TM gap above band 1 of a square photonic crystal of round rods, with plane group p4mm

Light in the plane of an infinite crystal obeys −∇²E = (2πν)² εE, for the field perpendicular to the plane, where ν is 1 over the vacuum wavelength. The cell is spanned by perpendicular vectors of length 1. With centres in fractional coordinates, ε = 6 in a disc of radius 0.33 centred at (1/2, 1/2); and ε = 1 elsewhere. Bound max ν₁(k) and min ν₂(k) over the Brillouin zone.

Bounds, including that on |k|, are rounded outwards (lower ones down, upper ones up). So are the percentages that bound gap/midgap, which come from the printed bounds on ν.

Wave vectors are listed in the reciprocal basis, so exp(2πi G·r) is periodic for integers G = (h, j), and |G|² = h² + j². The discs fill f = π×0.33² ≈ 0.3421 of the cell. So ε has mean 2.711 and Fourier coefficients 5 × f F S, where F = 2J₁(x)/x at x = 2π|G| × radius, and S is the mean of exp(−2πi G·r) over the centres. These are the first few, with each entry calculated from unrounded values:

G | G² | x | F | S | coefficient
(1, 0) | 1 | 2.07 | 0.551 | −1 | −0.942
(1, 1) | 2 | 2.93 | 0.248 | 1 | 0.425
(2, 0) | 4 | 4.15 | −0.058 | 1 | −0.099
(2, 1) | 5 | 4.64 | −0.114 | −1 | 0.196
(2, 2) | 8 | 5.86 | −0.103 | 1 | −0.176
(3, 0) | 9 | 6.22 | −0.073 | −1 | 0.125
(3, 1) | 10 | 6.56 | −0.042 | 1 | −0.072

Write [g] for a function's matrix in the kept plane waves. Ritz's method, with [ε], gives upper bounds. By Cauchy–Schwarz, multiplication by a positive g is at least the operator that is [1/g]⁻¹ on those waves and 0 on the rest. Apply that to g = c − ε, with a constant c > 6. The omitted waves then decouple and see ε = c. So replacing [ε] by c − [1/g]⁻¹ gives lower bounds, so long as each omitted wave has |k + G|² ≥ cν².

For example, at k = (1/2, 0) keep the two waves with |k + G|² = 0.25, the next having 1.25. The better standing wave puts 0.3421 + 0.1884 of its square in the discs, so ν₁² ≤ 0.25/(0.5305×6 + 0.4695×1), or ν₁ ≤ 0.262. For ν = 0.249, c ≈ 20.16, and the replacement's larger eigenvalue is c − 1/(0.5305×0.070621 + 0.4695×0.052192) ≈ 4.023, at most |k|²/ν² ≈ 4.032. So ν₁ ≥ 0.249 there.

Symmetry and time reversal leave 1/8 of the zone, a triangle with corners Γ = (0, 0), X = (1/2, 0) and M = (1/2, 1/2). There |k| ≤ 0.7072, so c = (least omitted |G| − 0.7072)²/0.56², rounded down, serves up to ν = 0.56. Where a coarse search puts the edges:

waves | next G² | c | ν₁ at M | ν₂ at X | time
13 | 5 | 7.45 | [0.299, 0.314] | [0.323, 0.359] | 7 ms
45 | 16 | 34.5 | [0.31148, 0.31215] | [0.3536, 0.3556] | 8 ms
137 | 45 | 114 | [0.31200, 0.31211] | [0.35511, 0.35543] | 46 ms
349 | 113 | 313 | [0.312075, 0.312101] | [0.355326, 0.355394] | 0.3 s

With 349 waves, the symmetry points and corners have:

k | vacuum ν² | ν₁ | ν₂
Γ | 0, 1 (×4) | [0.000, 0.001] | [0.522, 0.523]
X | 1/4 (×2) | [0.252, 0.253] | [0.355, 0.356]
M | 1/2 (×4) | [0.312, 0.313] | [0.432, 0.434]

The quadratic form is convex in k. So on a triangle, the top Ritz value in the centre's lowest state is greatest at a corner, and bounds ν₁ from above. Five triangles give ν₁ ≤ 0.3218:

corners | its ν there
Γ, X, (1/4, 1/4) | 0.0375, 0.2922, 0.2081
(1/4, 1/4), X, (1/2, 1/4) | 0.2245, 0.2665, 0.2939
(1/4, 1/4), (1/2, 1/4), (3/8, 3/8) | 0.2192, 0.2961, 0.2865
(3/8, 3/8), (1/2, 1/4), (1/2, 3/8) | 0.2917, 0.2825, 0.3044
(3/8, 3/8), (1/2, 3/8), M | 0.2945, 0.3037, 0.3218

For ν₂, take the lower-bound form, replace it by its tangent in k at the centre, and add a large penalty, of rank one, on its own lowest state there. The least eigenvalue is then at most ν₂², and concave in k, so it's least at a corner. Five triangles give ν₂ ≥ 0.3236:

corners | its ν there
Γ, (1/4, 0), (1/4, 1/4) | 0.5148, 0.4387, 0.4384
(1/4, 0), (3/8, 1/8), (1/4, 1/4) | 0.4371, 0.3909, 0.4454
(1/4, 0), X, (3/8, 1/8) | 0.4341, 0.3279, 0.3920
(1/4, 1/4), X, (1/2, 1/4) | 0.4329, 0.3236, 0.3713
(1/4, 1/4), (1/2, 1/4), M | 0.4213, 0.3746, 0.4006

Now bisect the worst cell repeatedly, each half keeping its parent's bound if that is better.

triangles | max ν₁ ≤ | min ν₂ ≥ | gap/midgap ≥ | time
1 + 1 | 0.3916 | 0.2997 | not proved | 0.1 s
5 + 5 | 0.3218 | 0.3236 | 0.5% | 0.8 s
20 + 20 | 0.3122 | 0.3549 | 12.8% | 3.0 s
20 + 80 | 0.3122 | 0.3553 | 12.9% | 9.1 s

So 0.3122 < ν < 0.3553 has no TM mode. Conversely ν₁ ≥ 0.312075 at M and ν₂ ≤ 0.355394 at X, which encloses both edges and limits the ratio to 13.0%. Before rounding, the cutoff's uncertainty in those two levels makes up nearly all of the enclosures' combined width. Those two Ritz states hold 97% and 66% of their electric energy where ε = 6.

TE modes fill this gap: band 1 runs from 0 at Γ to above 0.433 at M.

With 145 waves and other sizes:

radius | max ν₁ | min ν₂
0.285 | [0.328, 0.330] | [0.394, 0.396]
0.315 | [0.316, 0.318] | [0.368, 0.369]
0.345 | [0.307, 0.308] | [0.342, 0.343]
0.375 | [0.300, 0.302] | [0.318, 0.319]

Raising ε anywhere lowers every frequency, so 0.318 < ν < 0.342 stays free of TM modes even if each radius errs independently by up to 0.015.